Casimir bounds for a Heisenberg magnet on a graph of eleven sites and 14 bonds

Site i has spin sᵢ and spin vector Sᵢ (ħ = 1). Enclose the lowest eigenvalue E₀ of
  (a) H = S₁·S₂ + S₁·S₃ + 2S₂·S₄ + 2S₃·S₄ + 2S₃·S₅ + S₄·S₆ + S₅·S₆ + S₅·S₇ + 2S₅·S₈ + S₆·S₉ + 2S₇·S₁₀ + 2S₈·S₉ + 2S₈·S₁₀ + 2S₉·S₁₁, with spin 1/2 on sites 1, 2, 6, 7, 10 and 11; 1 on sites 3, 4, 5, 8 and 9
  (b) H = 2S₁·S₂ + 2S₁·S₃ + 2S₂·S₄ + 2S₃·S₄ + 2S₃·S₅ + S₄·S₆ + S₅·S₆ + 2S₅·S₇ + S₅·S₈ + 2S₆·S₉ + 2S₇·S₁₀ + S₈·S₉ + 2S₈·S₁₀ + 2S₉·S₁₁, with spin 1 on sites 1, 2, 4, 5 and 11; 1/2 on sites 3, 6, 7, 8, 9 and 10
  (c) H = S₁·S₂ + S₁·S₃ + S₂·S₄ + S₃·S₄ + S₃·S₅ + S₄·S₆ + S₅·S₆ + S₅·S₇ + S₅·S₈ + S₆·S₉ + S₇·S₁₀ + S₈·S₉ + S₈·S₁₀ + S₉·S₁₁, with spin 3/2 on sites 1, 2, 3, 6, 7, 8, 10 and 11; 2 on site 4; 1 on sites 5 and 9

Bounds are rounded outwards (lower ones down, upper ones up). Percentages come from the rounded numbers as printed.

(a) Giving each term its own lowest eigenvalue, E₀ ≥ −117/4. Larger blocks can do better, and the addition of angular momenta solves some of them.

If the spins of two groups of sites add up to p ≥ q, the scalar product of their spin vectors is at least −q(p + 1). Allowing stars (a site with some of its neighbours), write H as the sum of the left sides in
  S₇·S₁₀ ≥ −(1/2)·(3/2) = −3/4
  S₉·S₁₁ ≥ −(1/2)·2 = −1
  S₂·(S₁ + S₄) ≥ −(1/2)·(5/2) = −5/4
  S₃·(S₁ + S₄ + S₅) ≥ −1·(7/2) = −7/2
  S₄·(S₂ + S₃ + S₆) ≥ −1·3 = −3
  S₅·(S₃ + S₆ + S₇ + S₈) ≥ −1·4 = −4
  S₈·(S₅ + S₉ + S₁₀) ≥ −7/2
  S₉·(S₆ + S₈ + S₁₁) ≥ −3
  S₁₀·(S₇ + S₈) ≥ −5/4
The shared terms add up: 1 + 1 = 2 for S₇·S₁₀, S₉·S₁₁, S₂·S₄, S₃·S₄, S₃·S₅, S₅·S₈, S₈·S₉, S₈·S₁₀. So E₀ ≥ −85/4 = −21.25. Allowing bipartite blocks (two groups with every bond between them) gains nothing.

For an upper bound, take the state with
  S₁ + S₄ (spin 3/2) and S₂ + S₃ (spin 3/2) coupled to spin 0, with scalar product −15/4
  S₅ + S₉ + S₁₀ (spin 5/2) and S₆ + S₇ + S₈ + S₁₁ (spin 5/2) coupled to spin 0, with scalar product −35/4
In a group of sites at its largest spin p, Sᵢ acts as sᵢ/p times the group's spin, and an inner bond gives sᵢsⱼ. A bond between separate factors of the state gives ⟨Sᵢᶻ⟩⟨Sⱼᶻ⟩. This gives ⟨H⟩ = −5/12 − 5/6 + 2·(−5/6) + 2·(−5/3) − 7/10 − 7/10 + 2·(−7/5) − 7/10 + 2·(−7/20) + 2·(−7/5) + 2·(−7/10) + 2·(−7/10) = −17.45.

Hence −21.25 ≤ E₀ ≤ −17.45, a gap of 22% of the trial energy's depth below the spectrum's mean (at 0). Numerically (uncertified) E₀ ≈ −19.9561, so the upper bound has 66% of the slack.

(b) Term by term, E₀ ≥ −105/4.

Allowing stars, write H as the sum of the left sides in
  S₅·S₇ ≥ −1
  S₉·S₁₁ ≥ −1
  2S₂·(S₁ + S₄) ≥ −2·1·3 = −6
  2S₃·(S₁ + S₄ + S₅) ≥ −2·(1/2)·4 = −4
  S₆·(S₄ + S₅ + S₉) ≥ −(1/2)·(7/2) = −7/4
  S₇·(S₅ + S₁₀) ≥ −5/4
  S₈·(S₅ + S₉ + S₁₀) ≥ −(1/2)·3 = −3/2
  S₉·(S₆ + S₁₁) ≥ −5/4
  S₁₀·(S₇ + S₈) ≥ −1
Here 1 + 1 = 2 for S₅·S₇, S₉·S₁₁, S₆·S₉, S₇·S₁₀, S₈·S₁₀. So E₀ ≥ −75/4 = −18.75. Allowing bipartite blocks gains nothing.

For an upper bound, take the state with
  S₂ + S₃ (spin 3/2) and S₁ + S₄ (spin 2) coupled to spin 1/2 up, with scalar product −9/2 and ⟨S₁ᶻ⟩ = ⟨S₄ᶻ⟩ = 1/2, ⟨S₂ᶻ⟩ = −1/3, ⟨S₃ᶻ⟩ = −1/6
  S₆ + S₁₁ (spin 3/2) and S₉ coupled to spin 1 down, with scalar product −5/4 and ⟨S₆ᶻ⟩ = −5/12, ⟨S₉ᶻ⟩ = 1/4, ⟨S₁₁ᶻ⟩ = −5/6
  S₇ + S₈ (spin 1) and S₅ + S₁₀ (spin 3/2) coupled to spin 1/2 up, with scalar product −5/2 and ⟨S₅ᶻ⟩ = 5/9, ⟨S₇ᶻ⟩ = ⟨S₈ᶻ⟩ = −1/6, ⟨S₁₀ᶻ⟩ = 5/18
The moments follow from a rule: if spins p and q are coupled to total spin S with Sᶻ = S, the first has the mean z component [S(S+1) + p(p+1) − q(q+1)]/(2S + 2). This gives ⟨H⟩ = 2·(−3/2) + 2·(−3/4) + 2·(−3/2) + 2·(−3/4) + 2·(−1/6)·(5/9) + (1/2)·(−5/12) + (5/9)·(−5/12) + 2·(−5/6) − 5/6 + 2·(−5/12) + 2·(−5/12) + (−1/6)·(1/4) + 2·(−5/12) + 2·(−5/6) = −49/3 ≤ −16.3333.

Hence −18.75 ≤ E₀ ≤ −16.3333, a gap of 15% of the trial energy's depth below the spectrum's mean (at 0). Numerically E₀ ≈ −17.7264, so the upper bound has 58% of the slack.

(c) Term by term, E₀ ≥ −46.

Allowing stars, write H as the sum of the left sides in
  S₁·(S₂ + S₃) ≥ −(3/2)·4 = −6
  S₄·(S₂ + S₃ + S₆) ≥ −2·(11/2) = −11
  S₅·(S₃ + S₆ + S₇ + S₈) ≥ −1·7 = −7
  S₉·(S₆ + S₈ + S₁₁) ≥ −1·(11/2) = −11/2
  S₁₀·(S₇ + S₈) ≥ −6
So E₀ ≥ −71/2 = −35.5. Allowing bipartite blocks gains nothing.

For an upper bound, take the state with
  S₁ + S₄ (spin 7/2) and S₂ + S₃ + S₆ (spin 9/2) coupled to spin 1 up, with scalar product −77/4 and ⟨S₁ᶻ⟩ = −3/4, ⟨S₂ᶻ⟩ = ⟨S₃ᶻ⟩ = ⟨S₆ᶻ⟩ = 11/12, ⟨S₄ᶻ⟩ = −1
  S₇ + S₈ (spin 3) and S₅ + S₁₀ (spin 5/2) coupled to spin 1/2 up, with scalar product −10 and ⟨S₅ᶻ⟩ = −1/3, ⟨S₇ᶻ⟩ = ⟨S₈ᶻ⟩ = 2/3, ⟨S₁₀ᶻ⟩ = −1/2
  S₁₁ᶻ = 3/2, S₉ᶻ = −1
This gives ⟨H⟩ = −11/4 − 11/4 − 11/3 − 11/3 + (11/12)·(−1/3) − 11/3 + (−1/3)·(11/12) − 2 − 2 + (11/12)·(−1) − 3 + (2/3)·(−1) − 3 + (−1)·(3/2) = −1087/36 ≤ −30.1944.

Hence −35.5 ≤ E₀ ≤ −30.1944, a gap of 18% of the trial energy's depth below the spectrum's mean (at 0).